LiH³⁺ at a bond length of 1, lowest π state: a moment bootstrap for the energy, and which identities to add

An electron moves around two fixed nuclei on the z axis: A, of charge 3, at z = −0.5, and B, of charge 1, at z = 0.5. Its distances are a from A and b from B. E is the lowest level with angular momentum 1 about the z axis. In atomic units, without the constant Coulomb energy between A and B,
  H = −∇²/2 + V, with V = −3/a − 1/b.
A large variational calculation gives E ≈ −1.78642 (computed), and the continuum for this symmetry starts at 0. The task is to prove a lower bound without a basis set.

The configurations are |a − b| ≤ 1 ≤ a + b. Let c = (a² + b² − 1)/(2ab), the cosine of the angle between the directions to A and B. The lowest state is unique and has no nodes beyond those that its symmetry forces, so it is χ times a function of a and b, where χ = x + iy. As ∇²χ = 0, ∇²(χf) = χΔf, where Δf = ∇²f + 2∇χ·∇f/χ. Then
  |∇a|² = 1, |∇b|² = 1, ∇a·∇b = c, Δa = 4/a, Δb = 4/b.

Let ψ be the lowest state, ⟨X⟩ the mean of X with weight |ψ|², and g = ∇ ln(ψ/χ). For any function f, ⟨f(H − E)⟩ = 0, which after integrating by parts reads
  ⟨f|g|²/2 + f(V − E) − Δf/4⟩ = 0.
For any vector field Y, integrating by parts gives
  ⟨Y·g + div Y/2⟩ = 0,
where div includes the weight |χ|², so that div(h∇v) = ∇h·∇v + hΔv. Here Y and ∇f must stay bounded near the charges, have no jumps, and grow at most like a power, so that no boundary term is left. The bootstrap keeps a few of these identities, forgets that they come from a wave function, and allows any probability distribution of the configuration and of g that satisfies them. The bound is the lowest energy of any allowed distribution. An identity that this distribution already satisfies can't improve it alone. One that it violates may not either, if other distributions tie with it. To prove a bound, add the identities with multipliers, so that f and Y become sums. Completing the square in g gives
  ⟨f(V − E) − Δf/4 + div Y/2 − |Y|²/(2f)⟩ ≤ 0, provided that f ≥ 0.
So if the function in these brackets is nowhere negative with E₀ in place of E, then (E − E₀)⟨f⟩ ≥ 0, and E ≥ E₀. “Proved” means that this was verified rigorously for all configurations by Bernstein subdivision. Proved bounds are rounded down, and the gaps and their percentages come from the bounds and E as printed. Limits are for ε → 0⁺, and a vanishing probability can still add to a mean that is large there. The distributions are rounded, so they meet even the kept identities only to within about 3% of their terms.

Each round scans a list of 28 simple identities for single additions, taking each f with its matching Y. It also looks for groups, by adding all the identities up to some degree and, if they gain, dropping the least useful in turn. It sets aside additions that gain too little, are numerically doubtful, or would bring more than 6 new identities or 17 in all. Of the rest it keeps the one with the largest estimate of ln(old gap/new gap)/(n + 1), even if another has a better bound. Here n is the number of identities added, and the gap is to the computed E. Any other additions shown are picked afterwards, and only if their bounds are worse and don't nearly tie. The tests on the distributions also come afterwards, and play no part in the choice.

Start with (1), (2) and (3):
  (1) f = 1: ⟨|g|²⟩/2 − 3⟨1/a⟩ − ⟨1/b⟩ − E = 0.
  (2) Y = ∇a: ⟨∇a·g⟩ + 2⟨1/a⟩ = 0.
  (3) Y = ∇b: ⟨∇b·g⟩ + 2⟨1/b⟩ = 0.
With f = 1 and Y = 1.5∇a + 0.5∇b, E ≥ −2 is proved, which leaves a gap of 0.21 to the computed E.
The allowed distribution with the lowest energy is about this one (computed), which no wave function has:
  probability 1 at a = 2, b = 3 (on the axis, on the side of A), with g = −1.5∇a − 0.5∇b
  probability 0.67ε at a = 1 + ε, b = ε (at B), with g = −1.5∇a − 0.5∇b
  probability 0.5ε at a = ε, b = 1 + ε (at A), with g = −1.5∇a − 0.5∇b

Round 1. Some of the candidate identities, tested on this distribution with E = −2:
  (4) f = b: ⟨b|g|²⟩/2 − ⟨1/b⟩ − 1 − 3⟨b/a⟩ − E⟨b⟩ = 0.
    Here the left side is 6.00 − 1.00 − 1.00 − 6.00 + 6.00 ≈ 4.00.
  (5) Y = a∇a: ⟨a∇a·g⟩ + 5/2 = 0.
    Here the left side is −4.00 + 2.50 ≈ −1.50.
  (6) f = b²: ⟨b²|g|²⟩/2 − 5/2 − 3⟨b²/a⟩ − ⟨b⟩ − E⟨b²⟩ = 0.
    Here the left side is 18.0 − 2.5 − 15.0 − 3.0 + 18.0 ≈ 15.5.
  (7) Y = b²∇a: ⟨b²∇a·g⟩ + 2⟨b²/a⟩ + ⟨bc⟩ = 0.
    Here the left side is −18.0 + 10.0 + 3.0 ≈ −5.0.
  (8) Y = b²∇b: ⟨b²∇b·g⟩ + 3⟨b⟩ = 0.
    Here the left side is −18.0 + 9.0 ≈ −9.0.
  (9) Y = b∇a: ⟨b∇a·g⟩ + 2⟨b/a⟩ + ⟨c⟩/2 = 0.
    Here the left side is −6.00 + 4.00 + 0.50 ≈ −1.50.
  (10) f = a: ⟨a|g|²⟩/2 − ⟨1/a⟩ − 3 − ⟨a/b⟩ − E⟨a⟩ = 0.
    Here the left side is 4.00 − 1.00 − 3.00 − 1.34 + 4.00 ≈ 2.66.
  (11) Y = a∇b: ⟨a∇b·g⟩ + 2⟨a/b⟩ + ⟨c⟩/2 = 0.
    Here the left side is −4.00 + 2.67 + 0.50 ≈ −0.83.
  (12) f = a²: ⟨a²|g|²⟩/2 − 5/2 − ⟨a²/b⟩ − 3⟨a⟩ − E⟨a²⟩ = 0.
    Here the left side is 8.00 − 2.50 − 2.00 − 6.00 + 8.00 ≈ 5.50.
  (13) Y = a²∇a: ⟨a²∇a·g⟩ + 3⟨a⟩ = 0.
    Here the left side is −8.00 + 6.00 ≈ −2.00.
  (14) Y = a²∇b: ⟨a²∇b·g⟩ + 2⟨a²/b⟩ + ⟨ac⟩ = 0.
    Here the left side is −8.00 + 4.01 + 2.00 ≈ −1.99.
  (15) Y = b∇b: ⟨b∇b·g⟩ + 5/2 = 0.
    Here the left side is −6.00 + 2.50 ≈ −3.50.
Adding identities to those kept so far would give (computed):
  (6), (7) and (8): no gain (meaning under about 1% of what is left to gain)
  (4), (5) and (9): E ≥ −1.819
  (5), (10) and (11): no gain
  (12), (13) and (14): no gain
  (4), (9) and (15): no gain
Keep (4), (5) and (9). Leaving one of them out would give, for example (computed):
  (4) and (5) alone: no gain
  (4) and (9) alone: no gain
With f = 1 + 0.65b and Y = (1.075 − 0.19a + 1.4b)∇a + 1.007∇b, E ≥ −1.82 is proved, which leaves a gap of 0.034.
The allowed distribution with the lowest energy is about this one (computed), which no wave function has:
  probability 0.62 at a = 1.27, b = 0.91 (on the side of B), with g = −1.32∇a − 0.633∇b
  probability 0.38 at a = 1.5, b = 2.5 (on the axis, on the side of A), with g = −1.63∇a − 0.38∇b
  probability 0.17ε at a = ε, b = 1 + ε (at A), with g = −1.5∇a − 0.61∇b

Round 2. Some of the candidate identities, tested on this distribution with E = −1.82:
  (11) as above.
    Here the left side is −2.29 + 2.19 + 0.38 ≈ 0.28.
  (15) as above.
    Here the left side is −2.73 + 2.50 ≈ −0.23.
  (16) f = ab: ⟨ab|g|²⟩/2 − ⟨a/b⟩ − ⟨b/a⟩ − ⟨a⟩ − 3⟨b⟩ − ⟨c⟩/2 − E⟨ab⟩ = 0.
    Here the left side is 4.02 − 1.09 − 1.25 − 1.36 − 4.54 − 0.38 + 3.90 ≈ −0.70.
  (17) Y = ab∇a: ⟨ab∇a·g⟩ + 5⟨b⟩/2 + ⟨ac⟩/2 = 0.
    Here the left side is −4.09 + 3.79 + 0.53 ≈ 0.23.
  (18) Y = ab∇b: ⟨ab∇b·g⟩ + 5⟨a⟩/2 + ⟨bc⟩/2 = 0.
    Here the left side is −3.91 + 3.39 + 0.65 ≈ 0.13.
Adding identities to those kept so far would give (computed):
  (11): E ≥ −1.809
  (15): E ≥ −1.812
  (16), (17) and (18): E ≥ −1.817
Keep (11). With f = 1 + 0.4753b and Y = (1.4 − 0.196a + 0.9b)∇a + (0.615 + 0.2a)∇b, E ≥ −1.81 is proved, which leaves a gap of 0.024.
The allowed distribution with the lowest energy is about this one (computed), which no wave function has:
  probability 0.57 at a = 0.99, b = 1.11 (on the side of A), with g = −1.44∇a − 0.532∇b
  probability 0.29 at a = 1.08, b = 2.08 (on the axis, on the side of A), with g = −1.54∇a − 0.42∇b
  probability 0.14 at a = 1.95, b = 0.95 (on the axis, on the side of B), with g = −1.29∇a − 0.692∇b
  probability 0.19ε at a = 1/ε, b = 1/ε + 1 (far away, on the axis, on the side of A), with g = −1.48∇a − 0.42∇b

Round 3. Some of the candidate identities, tested on this distribution with E = −1.81:
  (16) as above.
    Here the left side tends to +∞.
  (17) as above.
    Here the left side tends to −∞.
  (18) as above.
    Here the left side tends to −∞.
  (15) as above.
    Here the left side is −2.65 + 2.50 ≈ −0.15.
  (10) as above.
    Here the left side is 2.38 − 0.92 − 3.00 − 0.95 + 2.43 ≈ −0.06.
  (12) as above.
    Here the left side tends to +∞.
  (13) as above.
    Here the left side tends to −∞.
  (14) as above.
    Here the left side tends to −∞.
Adding identities to those kept so far would give (computed):
  (16), (17) and (18): E ≥ −1.7917
  (15): E ≥ −1.8073
  (10): E ≥ −1.8075
  (12), (13) and (14): E ≥ −1.7990
Keep (16), (17) and (18). Leaving one of them out would give, for example (computed):
  (16) and (17) alone: E ≥ −1.8050
  (16) and (18) alone: E ≥ −1.8045
With f = 1 + 0.096b + 0.0064ab and Y = (1.3655 − 0.191a + 0.3b + 0.068ab)∇a + (0.3857 + 0.18a − 0.08ab)∇b, E ≥ −1.7919 is proved, which leaves a gap of 0.0055.
The allowed distribution with the lowest energy is about this one (computed), which no wave function has:
  probability 0.432 at a = 2, b = 2.2 (on the side of A), with g = −1.57∇a − 0.32∇b
  probability 0.34 at a = 0.93, b = 0.82 (on the side of B), with g = −1.37∇a − 0.454∇b
  probability 0.19 at a = 0.67, b = 1.67 (on the axis, on the side of A), with g = −1.55∇a − 0.36∇b
  probability 0.038 at a = 2.5, b = 1.5 (on the axis, on the side of B), with g = −1.36∇a − 0.459∇b
  probability 0.0087ε² at a = 1/ε + 1, b = 1/ε (far away, on the axis, on the side of B), with g = −10.6∇a + 12.5∇b

Round 4. Some of the candidate identities, tested on this distribution with E = −1.7919:
  (8) as above.
    Here the left side is −4.96 + 4.81 ≈ −0.15.
  (15) as above.
    Here the left side is −2.60 + 2.50 ≈ −0.10.
  (12) as above.
    Here the left side is 3.93 − 2.50 − 1.35 − 4.21 + 4.22 ≈ 0.09.
  (14) as above.
    Here the left side is −3.82 + 2.71 + 1.10 ≈ −0.01.
  (13) as above.
    Here the left side is −4.23 + 4.21 ≈ −0.02.
Adding identities to those kept so far would give (computed):
  (8): E ≥ −1.7915
  (14): no gain
  (15): E ≥ −1.7913
  (8), (12), (13) and (15): E ≥ −1.7898
Keep (8), (12), (13) and (15). Leaving one of them out would give, for example (computed):
  (8), (12) and (15) alone: E ≥ −1.7906
  (8), (13) and (15) alone: E ≥ −1.7903
With f = 1 + 0.007b − 0.023a² + 0.03ab and Y = (1.431 − 0.158a + 0.115b − 0.05a² + 0.09ab)∇a + (0.3052 + 0.205a − 0.053b − 0.057ab + 0.01b²)∇b, E ≥ −1.7899 is proved, which leaves a gap of 0.0035.
One more round was tried, but did not end in a better proved bound.

With 14 identities, the gap is 1.6% of the first one, and 0.19% of the binding energy.